The 4fσ level of NHe⁸⁺ at R = 1.5 bohr

An electron in ℝ³ has H = −½Δ − 7/r_A − 2/r_B in atomic units, with A and B fixed 1.5 apart. In ξ = (r_A+r_B)/1.5 and η = (r_B−r_A)/1.5, 4fσ has axial angular momentum m = 0, no node in ξ and 3 nodes in η. We enclose the 4fσ eigenvalue E.

Bounds are rounded outwards (lower ones down, upper ones up). Gaps and percentages come from the printed numbers, unless stated otherwise.

At R = 0 the level is the 4f state of charge 9, at −81/32. 1sσ, 2pσ, 3dσ and 4fσ never cross, so at large R they end at −49/2 (n = 1 on A), −49/8 (n = 2 on A), −49/18 (n = 3 on A) and −2 (n = 1 on B), 4fσ with parabolic numbers n₁ = 0, n₂ = 0.

With E = −(8/9)p², 2r_Ar_B(H−E) splits into
X = −∂(ξ²−1)∂ + p²(ξ²−1) − 13.5ξ on ξ > 1 and Y = −∂(1−η²)∂ + p²(1−η²) − 7.5η on |η| < 1.
Let α be X's lowest eigenvalue, and β Y's fourth. Both grow with p, and they cancel at the p of 4fσ. So any p and λ with α ≥ λ ≥ −β prove E ≥ −(8/9)p², and the reverse inequalities prove the reverse.

For a lower bound take p = 1.82 and λ = −14.19, and put ν = 13.5/2p = 675/182 and x = 3.64(ξ−1). Expand in Laguerre functions, f = e^(−x/2) Σ cₖLₖ(x). X is the diagonal 7.28(k+1/2) − ν(ν−1) − 13.5, plus D†D with D = x d/dx + x/2 − 493/182. D†D is a sum of squares that link neighbouring k. Dropping the squares that reach k ≥ 3 can only lower X + 14.19. It leaves a diagonal tail ≥ 16.1 and this form, exact in the proof and rounded here:
−5.716c₀² + 1.564c₁² + 8.844c₂² + (2.709c₀ + c₁)² + (1.709c₁ + 2c₂)².
Gaussian elimination, here and below on the exact form, gives the pivots 1.62 (c₀), 0.958 (c₁), 0.647 (c₂). Each negative one counts an eigenvalue under λ, and with no negative pivot, α ≥ −14.19.

On series Σ (2l+1)uₗPₗ(η) of Legendre polynomials, Y − 14.19 has the form Σ [(2l+1)(l²+l−21.69)uₗ² + 7.5(l+1)(uₗ−uₗ₊₁)² + 3.3124(l+1)(l+2)(uₗ−uₗ₊₂)²/(2l+3)]. Dropping the squares that reach l ≥ 7 leaves a tail ≥ 34.31 and this symmetric 7×7 band matrix:
l | diagonal | to l+1 | to l+2 | pivot
0 | −11.98 | −7.5 | −2.208 | −12.0
1 | −32.60 | −15 | −3.975 | −27.9
2 | −33.06 | −22.5 | −5.678 | −26.0
3 | −3.994 | −30 | −7.361 | 12.8
4 | 67.00 | −37.5 | −9.034 | 17.5
5 | 181.3 | −45 | – | 21.6
6 | 318.1 | – | – | 73.9
With 3 negative pivots, β ≥ 14.19 and E ≥ −(8/9)(1.82)² ≥ −2.945.

For an upper bound keep every square, but set the coefficients with k ≥ 3 or l ≥ 7 to zero, which can only raise α and β. At p = 1.81, λ = −14.25 and ν = 675/181, X + 14.25 gives
−5.808c₀² + 1.432c₁² + 8.672c₂² + (2.729c₀ + c₁)² + (1.729c₁ + 2c₂)² + (0.7293c₂)²,
with pivots 1.64 (c₀), 0.882 (c₁), −0.357 (c₂), so α < −14.25. Y − 14.25 gives Σ [(2l+1)(l²+l−21.75)uₗ² + 7.5(l+1)(uₗ−uₗ₊₁)² + 3.2761(l+1)(l+2)(uₗ−uₗ₊₂)²/(2l+3)]:
l | diagonal | to l+1 | to l+2 | pivot
0 | −12.07 | −7.5 | −2.184 | −12.1
1 | −32.82 | −15 | −3.931 | −28.2
2 | −33.45 | −22.5 | −5.616 | −26.4
3 | −4.538 | −30 | −7.280 | 12.1
4 | 66.30 | −37.5 | −8.935 | 13.0
5 | 191.1 | −45 | – | −29.3
6 | 381.9 | – | – | 602
With 4 negative pivots, β < 14.25 and E < −2.912.

Keeping N Laguerre and L Legendre terms, and tuning p, gives these bounds on E. The spreads are the distances between the two bounds on α, and on β, at the true p.
N | L | α spread | β spread | lower | upper | gap/(−E) | time
0 | 0 | – | – | −20.4 | none | – | 7 ms
2 | 5 | 0.9 | 1 | −3.47 | −2.77 | 24% | 7 ms
3 | 7 | 0.009 | 0.02 | −2.9381 | −2.9291 | 0.31% | 7 ms
4 | 9 | 1×10⁻⁵ | 2×10⁻⁵ | −2.930496 | −2.930485 | 0.00038% | 7 ms
5 | 11 | 2×10⁻⁷ | 7×10⁻⁹ | −2.930486967 | −2.930486912 | 1.9×10⁻⁶% | 7 ms
The first row, with no squares, solves 2p + 6.75/p − 45.5625/p² = 9. With long cuts but one whole group of squares omitted, the bound is −7.81 without 7.5(1−η) (167% too low), −4.48 without D†D (53% too low) and −3.67 without p²(1−η²) (25% too low).

Uncertified, the eigenfunctions of X and Y for 4fσ have ⟨ξ⟩ = 1.753, ⟨ξ²⟩ = 3.416, ⟨η⟩ = −0.156 and ⟨η²⟩ = 0.516. So ⟨1/r_A⟩ = (4/3)(1.753 − 0.156)/(3.416 − 0.516) = 0.734, ⟨1/r_B⟩ = (4/3)(1.753 + 0.156)/(3.416 − 0.516) = 0.878. Their unrounded values give ⟨−½Δ⟩ = 3.96 and, by the virial theorem, dE/dR = −0.69.

Changing B's charge at R = 1.5, cuts that reach a gap of 0.01% before rounding give:
Z_B | p | N | L | E
0 | 1.3 | 4 | 8 | [−1.5314, −1.5312]
0.5 | 1.4 | 4 | 8 | [−1.8187, −1.8185]
1 | 1.6 | 4 | 8 | [−2.1454, −2.1451]
1.5 | 1.7 | 4 | 8 | [−2.5152, −2.5149]
2 | 1.8 | 4 | 8 | [−2.9308, −2.9304]
2.5 | 2.0 | 4 | 8 | [−3.3930, −3.3926]
3 | 2.1 | 4 | 8 | [−3.9009, −3.9004]